An interlayer exciton in a magnetic field

The carriers' planes are d = 5 apart, so v = 1/√(r² + 25). In excitonic units the relative motion in the continuum plane has H = −½∇² + V, with V = −v + 0.125r² for equal masses and zero pseudomomentum in a field B = 1. Enclose E, the lowest level with angular momentum m = 1.

Bounds are rounded outwards (lower ones down, upper ones up), and coefficients so as to lower each tangent and raise the parabola. Gaps and percentages come from the printed numbers.

On radial functions, with measure r dr, H = −½(d²/dr² + (1/r)d/dr) + 0.5/r² + V. Near 0, v ≈ 0.2 − 0.004r², and far out v ≈ 1/r − 12.5/r³. Since V ≥ −1/r, the Coulomb level with no nodes, n = 3/2, gives E ≥ −1²/(2·1.5²) = −2/9. V is convex in 1/r, so it lies above its tangent at r = 1.7, 0.914 − 1.262/r. Hence E ≥ 0.914 − 1.262²/(2·1.5²) ≥ 0.56. V is concave in r², so it lies below the parabola −0.1985 + 0.1283r² that touches at r = 2. Its frequency is ω = √0.2566, so E ≤ −0.1985 + 2ω ≤ 0.8147.

The positive function ψ = r (r + 99)^(5049) exp(−51r) has
  Hψ/ψ = V − 1300.5 + 257575.5/(r + 99) − 12743676/(r + 99)².
Interval arithmetic shows that this exceeds 0.806 everywhere, so by Barta's theorem E does too.
Some values, each from the unrounded v:
r | r·v | V | tangent | parabola | Hψ/ψ
0.06 | 0.0120 | −0.200 | −20.1 | −0.198 | 0.830
0.2 | 0.0400 | −0.195 | −5.40 | −0.193 | 0.828
0.5 | 0.0995 | −0.168 | −1.61 | −0.166 | 0.823
0.9 | 0.177 | −0.0956 | −0.488 | −0.0946 | 0.818
1 | 0.196 | −0.0711 | −0.348 | −0.0702 | 0.816
2 | 0.371 | 0.314 | 0.283 | 0.315 | 0.809
3 | 0.514 | 0.954 | 0.493 | 0.956 | 0.821
5 | 0.707 | 2.98 | 0.662 | 3.01 | 0.947
9 | 0.874 | 10.0 | 0.774 | 10.2 | 1.92

Temple's E ≥ ⟨H⟩ − variance/(ρ − ⟨H⟩) needs a floor ρ under all but one level of m = 1. The tangent at r = 2.2, with n = 5/2, gives 1.661 − 2.728²/(2·2.5²) ≥ 1.065. Counting nodes in a staircase below V gives ρ = 1.798. The trial φ = r (1 + 1.4r)exp(−1.4r) has Hφ = r (3.92 − 1.372r)exp(−1.4r) + Vφ, so ⟨H⟩ ≈ 0.4900 − 0.1853 + 0.5580 = 0.8627, the first term being kinetic, with variance 0.117. Subtracting 0.117/0.935 gives E ≥ 0.73.

Lehmann's and Ritz's bounds from r (1 + αr)exp(−αr), with a geometric sequence of α chosen afresh in each row. The moments (uncertified) are Ritz's, and the variance is that of the mixture with the highest Temple bound. Gaps are relative to the last ⟨v⟩.
functions | first α | ratio | ⟨r⟩ | ⟨v⟩ | variance | lower | upper | gap/⟨v⟩ | seconds, given the α
1 | 1.4 | – | 1.93 | 0.185 | 0.12 | 0.73 | 0.87 | 0.75 | 0.005
2 | 1.7 | 1.3 | 1.90 | 0.186 | 0.033 | 0.793 | 0.827 | 0.18 | 0.007
3 | 2 | 1.2 | 1.88 | 0.186 | 0.012 | 0.806 | 0.818 | 0.065 | 0.008
5 | 1 | 1.3 | 1.87 | 0.186 | 0.0045 | 0.8109 | 0.8143 | 0.018 | 0.01
8 | 1 | 1.2 | 1.87 | 0.186 | 0.0014 | 0.81336 | 0.81368 | 0.0017 | 0.02
12 | 1 | 1.2 | 1.87 | 0.186 | 4.9e-6 | 0.8136233 | 0.8136278 | 2.4e-5 | 0.02
17 | 0.7 | 1.2 | 1.87 | 0.186 | 3.8e-7 | 0.81362711 | 0.81362750 | 2.1e-6 | 0.03

So 0.81362711 ≤ E ≤ 0.81362750. Half of the variance comes from r < 2.3 with one function, and from r < 5.5 with 17. Relative to ⟨v⟩, the earlier lower bounds fall short of the best upper one by 557% (Coulomb), 136% (tangent) and 4.1% (Barta).

Some low levels:
m, level | tangent | parabola | lower | upper
0, 1 | 0.0536 | 0.3077 | 0.30714 | 0.30716
1, 1 | 0.56 | 0.8147 | 0.81362 | 0.81363
0, 2 | 0.56 | 1.3207 | 1.31882 | 1.31896
2, 1 | 1.065 | 1.3207 | 1.31950 | 1.31953
1, 2 | 1.065 | 1.827 | 1.82373 | 1.82395
0, 3 | 1.065 | 2.332 | 2.3267 | 2.3283
So 2p lies at least 0.505 below 2s.